Proving the ground-state spin of a dimer of σ-bonded four-orbital ions with nine electrons as the crystal field varies

The cluster has eight orbitals and nine electrons, with model parameters in eV:
- ion A: orbitals σ, a, b and c at ε = 0; U = 4, J = 0.8
- ion B: orbitals σ, a, b and c at ε = −1; U = 4, J = 0.8
Each atom has Σ εᵢnᵢ + U Σ nᵢ↑nᵢ↓, plus Kanamori's (U − 5J/2)nᵢnⱼ − 2J Sᵢ·Sⱼ + J(c†ᵢ↑c†ᵢ↓cⱼ↓cⱼ↑ + h.c.) for each pair of its orbitals. The hopping −t Σσ (c†ᵢσ cⱼσ + h.c.) has t = 1.4 for A(σ)–B(σ).

Let H(λ) be this Hamiltonian with λ eV added to the levels of A(b) and B(b). E(S) is the finite model's lowest energy with nine electrons and total spin S. Which spin is lowest at each point of 2 ≤ λ ≤ 5?

Lower bounds are rounded down, intervals where the spin is proved are rounded inwards, and those that contain a crossing outwards. Percentages come from the printed intervals.

Values on a grid prove nothing in between, but each E is a minimum of functions linear in λ, and so is concave. It therefore lies above the chord through any two lower bounds, between their points, and below the straight line ⟨H(λ)⟩ of any one trial state, whose slope is that state's occupation of the raised orbitals. The lower bounds below come from verified Cholesky factorizations (the numbers of multiplets are 2352 for S = 1/2, 1344 for S = 3/2 and eight for S = 7/2; 13 s in all), and the lines from the lowest state at each point, rounded upwards.

λ | E(1/2) ≥ | line above E(1/2) | E(3/2) ≥ | line above E(3/2) | E(7/2) ≥ | line above E(7/2) | other spins ≥
2 | 28.5959 | 24.596 + 2.0001λ | 28.6962 | 24.6963 + 2.0001λ | 28.4133 | 24.4134 + 2.0001λ | 28.5859
3 | 30.5959 | 24.596 + 2.0001λ | 30.4656 | 27.3157 + 1.0501λ | 30.4133 | 24.4134 + 2.0001λ | 30.5859
3.5 | 31.0745 | 30.8516 + 0.0638λ | 30.9876 | 27.3522 + 1.0388λ | 31.4133 | 24.4134 + 2.0001λ | 31.1950
3.6 | 31.0807 | 30.8626 + 0.0607λ | 31.0914 | 27.3586 + 1.037λ | 31.6133 | 24.4134 + 2.0001λ | 31.2983
4 | 31.1028 | 30.9019 + 0.0503λ | 31.3990 | 31.2076 + 0.0479λ | 32.4133 | 24.4134 + 2.0001λ | 31.7104
5 | 31.1439 | 30.9763 + 0.0336λ | 31.4381 | 31.2782 + 0.032λ | 34.4133 | 24.4134 + 2.0001λ | 32.7330

The lines above E(1/2) from λ = 4 and 5 meet at λ ≈ 4.455, at a height of 31.1260. The nearest rival chord, under E(3/2), is at 31.4168 there and clears both ends too, so S = 1/2 on that whole interval. Between λ = 3 and 3.5, the chord under E(3/2) minus the line 24.4134 + 2.0001λ above E(7/2) goes from 0.0519 to −0.42615, which gives S = 7/2 from 3 up to 3.0542. Between λ = 3.5 and 3, the chord under E(7/2) minus the line 27.3522 + 1.0388λ above E(3/2) goes from 0.4253 to −0.0553, which gives S = 3/2 from 3.5 down to 3.058. Between λ = 3.6 and 3.5, the chord under E(3/2) minus the line 30.8626 + 0.0607λ above E(1/2) goes from 0.01028 to −0.08745, which gives S = 1/2 from 3.6 down to 3.5895. The points were chosen one at a time, each near the middle of a long stretch that was still open. Using every interval's chords and the lines from its two ends, they decide this much:

point added | proved | share of the range left open
2 and 5 | S = 7/2 on (2, 2.15); S = 1/2 on (4.67, 5) | 84%
4 | S = 7/2 on (2, 2.24); S = 1/2 on (3.78, 5) | 51%
3 | S = 7/2 on (2, 3.04); S = 3/2 on (3.06, 3.23); S = 1/2 on (3.67, 5) | 15%
3.5 | S = 7/2 on (2, 3.054); S = 3/2 on (3.056, 3.588); S = 1/2 on (3.616, 5) | 1.0%
3.6 | S = 7/2 on (2, 3.0542); S = 3/2 on (3.0555, 3.5886); S = 1/2 on (3.5895, 5) | 0.073%

The octet and the quartet cross somewhere in 3.0542 ≤ λ ≤ 3.0555. At λ = 3 their lines' slopes are 2.0001 and 1.0501, so raising λ favours the quartet. The quartet and the doublet cross somewhere in 3.5886 ≤ λ ≤ 3.5895. At λ = 3.6 their lines' slopes are 1.037 and 0.0607, so raising λ favours the doublet.